Barta's bound for the XXZ model on an 18-site fragment of the simple cubic lattice

For 18 spins 1/2, H = Σ (SᵢˣSⱼˣ + SᵢʸSⱼʸ + 2 SᵢᶻSⱼᶻ) over 29 bonds: 1–2, 1–3, 1–9, 2–4, 2–10, 3–4, 3–12, 4–5, 4–6, 4–13, 5–7, 5–14, 6–7, 6–16, 7–17, 8–11, 9–10, 9–12, 10–11, 10–13, 11–14, 12–13, 12–15, 13–14, 13–16, 14–17, 15–16, 15–18, 16–17. Bound the lowest energy E with total Sᶻ = 0, and the step from E to the lowest energy with Sᶻ = 1.

Bounds are rounded outwards (lower ones down, upper ones up) unless marked “about”, and the stars' minima are rounded down. Errors and the step's range come from the printed bounds.

Rotating the sublattice {1,4,7,8,10,12,14,16,18} by π about z (Marshall) makes every exchange element −1/2, so E ≥ min Hψ/ψ for any ψ > 0 on the 48,620 configurations with 9 spins down. If a counts antiparallel bonds, ψ = 1 has Hψ/ψ = 14.5 − 1.5a. As a is at most 29 and averages 29×2×9×9/(18×17) = 261/17, −29 ≤ E ≤ −8.529.

Take ψ = tᵃ with t = 1.37. Exchanging an antiparallel bond's spins adds −½t^(the change in a) to the diagonal energy. The worst configuration at 11 of the 21 values of a:
a | configurations | down spins of the worst | Hψ/ψ
29 | 2 | {2,3,5,6,9,11,13,15,17} | −14.5 − ½(2t⁻² + 6t⁻⁴ + 12t⁻⁵ + 4t⁻⁶ + 4t⁻⁷ + t⁻⁸) ≥ −17.692
25 | 42 | {1,2,5,6,9,11,13,15,17} | −10.5 − ½(t⁴ + t⁻¹ + 3t⁻² + 3t⁻³ + 5t⁻⁴ + 8t⁻⁵ + t⁻⁶ + 3t⁻⁷) ≥ −15.789
23 | 124 | {2,3,4,5,9,11,13,15,17} | −8.5 − ½(t⁶ + 1 + 5t⁻² + 6t⁻³ + t⁻⁴ + 9t⁻⁵) ≥ −15.879
21 | 610 | {2…6,9,11,15,17} | −6.5 − ½(t⁸ + 4t⁻¹ + 6t⁻² + 8t⁻³ + 2t⁻⁴) ≥ −17.603
19 | 2380 | {1,7,8,10,12…16} | −4.5 − ½(t⁸ + t² + 2t + 4t⁻¹ + 5t⁻² + 4t⁻³ + 2t⁻⁴) ≥ −16.867
17 | 5914 | {2…7,9,11,15} | −2.5 − ½(t⁸ + t⁴ + 2t³ + 4t⁻¹ + 4t⁻² + 4t⁻³ + t⁻⁴) ≥ −16.483
15 | 8012 | {2…9,15} | −0.5 − ½(t⁸ + t⁵ + t⁴ + t³ + t² + t + 3t⁻¹ + 3t⁻² + 2t⁻³ + t⁻⁴) ≥ −16.214
13 | 5496 | {7,9…16} | 1.5 − ½(t⁸ + 2t⁵ + t⁴ + 2t² + 2t + 2t⁻¹ + 2t⁻² + t⁻⁴) ≥ −15.945
11 | 1748 | {1…8,15} | 3.5 − ½(t⁸ + 2t⁵ + 2t⁴ + 2t³ + t² + 2t⁻¹ + t⁻²) ≥ −15.560
9 | 232 | {9…17} | 5.5 − ½(t⁸ + 4t⁵ + 2t⁴ + 2t²) ≥ −15.757
7 | 32 | {1…5,9,10,12,13} | 7.5 − ½(t⁶ + 3t⁵ + t³ + t² + t) ≥ −5.955
The other values of a give at least −16.680, so E ≥ −17.692. Raising t worsens the row a = 21, and lowering it a = 29. Numerically, those values of a hold 1.3% and 67% of the true state's weight.

For comparison, a star of d bonds with Sᶻ = m has its lowest level at −Δ/4 − ½√((d+1)²/4 + (Δ² − 1)m²) if |m| ≤ (d − 1)/2, where Δ = 2 is the zz coupling. Its polarized states, at Δd/4, lie higher. H is the sum of the stars of 3 and 5 bonds around {2,3,5,6,9,11,13,15,17}, with the minima −0.5 − ½√(2² + 3×1²) and −0.5 − ½√(3² + 3×2²), so E ≥ −8×1.823 − 2.792 = −17.376.

The eigenvector certifies −16.06543 ≤ E ≤ −16.06542. Barta's and Rayleigh's bounds, each optimized, with parameters counted after symmetry and errors relative to that upper end:
  tᵃ (1 parameter, 0.1 s): −17.668 (10%) and −15.273 (4.9%)
  a factor per bond (9 parameters, 0.2 s): −17.053 (6.1%) and −15.551 (3.2%)
  + pairs at distance 2 (25 parameters, 0.8 s): −16.407 (2.1%) and −15.739 (2.0%)
  + all pairs (43 parameters, 2 s): −16.262 (1.2%) and −15.915 (0.94%)
Rayleigh's best t is about 1.884, and at its unrounded value Barta's bound is about −137.3.

With 8 spins down, such functions give [−15.219, −14.917]. So by them alone the step lies between −15.219 + 15.915 = 0.696 and −14.917 + 16.262 = 1.345. That sector's eigenvector certifies [−15.01859, −15.01858], and the two eigenvectors narrow the difference to [1.04683, 1.04685].